Weighted clusters for the spin-1/2 J–Q model on a bond-depleted pyrochlore lattice, J = (1, 0.5), Q = 1

Spins 1/2 sit on an infinite pyrochlore lattice with 1/6 of its bonds removed. Its 3D cell has four sites (A1, A2, B1, B2), and B1(0,1,0) is B1 shifted by (0,1,0) cells. Each cell's ten bonds form two symmetry classes:
class 1, J₁ = 1: A1–B1, A1–B1(0,1,0), A1–B2, A1–B2(1,0,0), A2–B1, A2–B1(0,1,1), A2–B2, A2–B2(1,0,1) (making a connected net)
class 2, J₂ = 0.5: A1–A2, A1–A2(0,0,−1) (making chains)
H = Σ J Sᵢ·Sⱼ − Q Σ R counts each bond once, with Q = 1 and ħ = 1. Each cell has a term R on the rings A1–B1–A2–B2 and A1–B1(0,1,0)–A2(0,0,−1)–B2(1,0,0). On a ring 1–2–3–4, R = Π₁₂Π₃₄ + Π₁₄Π₂₃, with the singlet projector Πᵢⱼ = 1/4 − Sᵢ·Sⱼ. Bound the ground-state energy per site, e.

Bounds are rounded outwards (lower ones down, upper ones up). Gaps and percentages come from the printed numbers.

Let c₁, c₂ be the means of ⟨S·S⟩ over each class and r that of ⟨R⟩ over the rings. Then e = 2c₁ + 0.25 c₂ − 0.5 r. One bond has S·S = −3/4, 1/4 at total spin 0, 1, with levels −0.75, 0.25 in class 1; −0.375, 0.125 in class 2. R lies between 0 and 3/2. Term by term, e ≥ −2 × 0.75 − (1/2) × 0.375 − (1/2) × 1.5 = −2.4375.

Any state bounds e from above. These repeat a unit along the given cell vectors, perhaps with commuting or disjoint gates on top, so that interval arithmetic can evaluate them on the infinite lattice.
optimized unit | repeated by | e ≤
four unentangled spins | (1,0,0) (0,1,0) (0,0,1) | −0.6875 + 10⁻⁶
one 16-site cluster | (1,1,1) (1,−1,1) (1,−1,−1) | −0.9041
one 16-site cluster joined by four 4-site gates | (1,1,1) (1,0,2) (1,−1,−1) | −0.9804

For Anderson's cluster bound, spread one cell's total couplings, 8 for c₁, 1 for c₂ and −2 for r, over the matching terms in a cluster, to make an operator W. Averaged over its symmetry copies, ⟨W⟩ = 4e in the ground state, so e ≥ λ/4 for its lowest eigenvalue λ. The weights can be tuned, and other terms added with weights that cancel over equivalent places, since neither changes that average. These are six of 50 clusters tried with tuned weights, each the best trade-off of bound and simplicity in its size range, except V, picked as a weaker contrast:
I, a triangle with three of its nine neighbours: A1, A2, B2, B1, A1(−1,0,0), A2(−1,0,−1)
II, B1 with its four neighbours and two further sites: B1, A1, A2, A1(0,−1,0), A2(0,−1,−1), B2, B2(1,−1,0)
III, a class-1 bond with its seven neighbours and two further sites: A1, B1, A2, B2, A2(0,0,−1), B2(1,0,0), A2(0,−1,−1), A1(0,−1,0), B1(0,1,0), B2(1,−1,0), A2(−1,0,−1)
IV, a class-1 bond with its seven neighbours and three further sites: A1, B1, A2, B2, A2(0,0,−1), B2(1,0,0), A2(0,−1,−1), A1(0,−1,0), B1(0,1,0), B2(1,−1,0), A2(−1,0,−1), A1(−1,0,0)
V, B1 with its four neighbours and eight further sites: B1, A1, A2, A1(0,−1,0), A2(0,−1,−1), B2, B2(1,−1,0), A1(−1,0,0), A1(1,−1,0), A2(1,−1,0), A2(−1,0,−1), B1(1,−1,0), B1(−1,1,0)
VI, a class-2 bond with its eight neighbours and six further sites: A1, A2, B1, B2, A1(0,0,1), A2(0,0,−1), A1(−1,0,0), A1(0,−1,0), A2(−1,0,−1), A2(0,−1,−1), B1(−1,1,0), B2(1,−1,0), B1(0,1,0), B2(1,0,0), B1(0,1,1), B2(1,0,1)

The table has certified lower bounds on e, with the number of free weights in brackets. The gap is from a row's best bound to the best trial state's energy, relative to 0.9179, that state's depth below the infinite-temperature energy −0.0625.
cluster | sites | bonds by class | equal weights | tuned weights | added pair terms | added four-site terms | gap | seconds
I | 6 | 6+2 | −1.4792 | −1.1426 (3) | none free | −1.1354 (6) | 17% | <0.1
II | 7 | 8+2 | −1.3395 | −1.1253 (1) | none free | none free | 16% | <0.1
III | 11 | 13+3 | −1.3316 | −1.1067 (16) | −1.0884 (34) | not run | 12% | 2
IV | 12 | 14+4 | −1.3088 | −1.0952 (18) | −1.0851 (45) | not run | 11% | 7
V | 13 | 16+4 | −1.2257 | −1.1126 (5) | −1.1092 (12) | not run | 14% | 1
VI | 16 | 20+5 | −1.3905 | −1.0858 (8) | −1.0813 (12) | not run | 11% | 23
On VI, tuned weights close 74% of the gap from −1.3905 and added pair terms 1.1%. The 12 sites of IV beat the 13 of V by 0.0241.

Number the sites of VI from 1 to 16. Each row's terms share its weight evenly.
for | terms | equal weight | mean in a ground state of that W | tuned weight
c₁ | 1–3, 1–4, 2–3, 2–4 | 1.6 | −0.111 | 4.44
c₁ | 1–13, 1–14, 2–15, 2–16 | 1.6 | −0.480 | 1.6
c₁ | 3–8, 3–10, 4–7, 4–9 | 1.6 | −0.480 | 3.5
c₁ | 5–15, 5–16, 6–13, 6–14 | 1.6 | −0.500 | −0.57
c₁ | 7–11, 8–12, 9–11, 10–12 | 1.6 | −0.500 | −0.97
c₂ | 1–2 | 0.2 | 0.006 | 0.66
c₂ | 1–6, 2–5 | 0.4 | 0.241 | −0.52
c₂ | 7–9, 8–10 | 0.4 | 0.250 | 0.86
r | 1–3–2–4 | −0.4 | 0.303 | −0.88
r | 1–13–6–14, 5–15–2–16 | −0.8 | 1.453 | −0.41
r | 7–11–9–4, 8–3–10–12 | −0.8 | 1.453 | −0.71
Equal weights let c₁ be −0.500 on 5–15 but −0.111 on the equivalent 1–3. Tuning gives these two terms the weights −0.14 and 1.1, and both means become −0.345 in a mixture of the tuned W's lowest states. For total Sᶻ = 0, 1, 2, 3, 4, W's lowest levels are −4.3431, −4.3418, −4.3418, −4.3259, −4.3018, and no other sector goes below the least of them. With these rounded weights, interval Cholesky factorization proves W ≥ −4.3432, so e ≥ −1.0858.

That optimum still tells apart operators that the lattice makes equivalent. Added terms equalize the set below, the best of up to four tried, using two of the four further free weights.
added terms | mean beforehand | weight
S·S on 3–4 | 0.176 | 0.183
S·S on 3–12, 4–11 | 0.170 | −0.484
S·S on 13–14, 15–16 | 0.250 | 0.301
The eleven earlier weights are now 4.592, 2.379, 2.726, −0.751, −0.946, 0.436, −0.194, 0.758, −0.828, −0.529, −0.643. With this rounding, W ≥ −4.3258, so e ≥ −1.0815, a gain of 0.0043. The table's −1.0813 comes from a separate certificate, with all twelve free weights tuned to seven decimals.

The best lower bound is the table's entry for VI with added pair terms, whose certificate isn't printed. So −1.0813 ≤ e ≤ −0.9804, which is 0.2929 to 0.3938 below the unentangled state's −0.6875. Diagonalizing 20 sites with periods (2,−1,0) (1,1,1) (1,0,2) gives an uncertified −1.0482.
uncertified mean | optimum of cluster VI | best trial state | difference × coefficient in e
c₁ | −0.3440 | −0.3231 | 0.0418
c₂ | 0.1766 | 0.1914 | 0.0037
r | 0.8748 | 0.7642 | 0.0553
The last column adds up to 0.1008, which differs from cluster VI's gap of 0.1009 owing to rounding.

Retuning cluster IV, without added terms, at other values of Q gives these bounds, beside its uncertified means:
Q | e ≥ | c₁ | c₂ | r
0.25 | −0.7660 | −0.35 | 0.20 | 0.86
0.5 | −0.8744 | −0.35 | 0.19 | 0.87
0.75 | −0.9843 | −0.35 | 0.19 | 0.88
1.25 | −1.2067 | −0.35 | 0.18 | 0.89
1.5 | −1.3187 | −0.35 | 0.18 | 0.90
2 | −1.5439 | −0.34 | 0.18 | 0.90
Used as a trial state at another Q, the original ground state has energy e + (−0.5 r)(Q − 1), which can't be below that row's bound. Since e ≤ −0.9804, Q = 2 gives r ≤ (−1.5439 + 0.9804)/(−0.5) ≤ 1.127 and Q = 0.25 gives r ≥ (−0.7660 + 0.9804)/0.375 ≥ 0.571.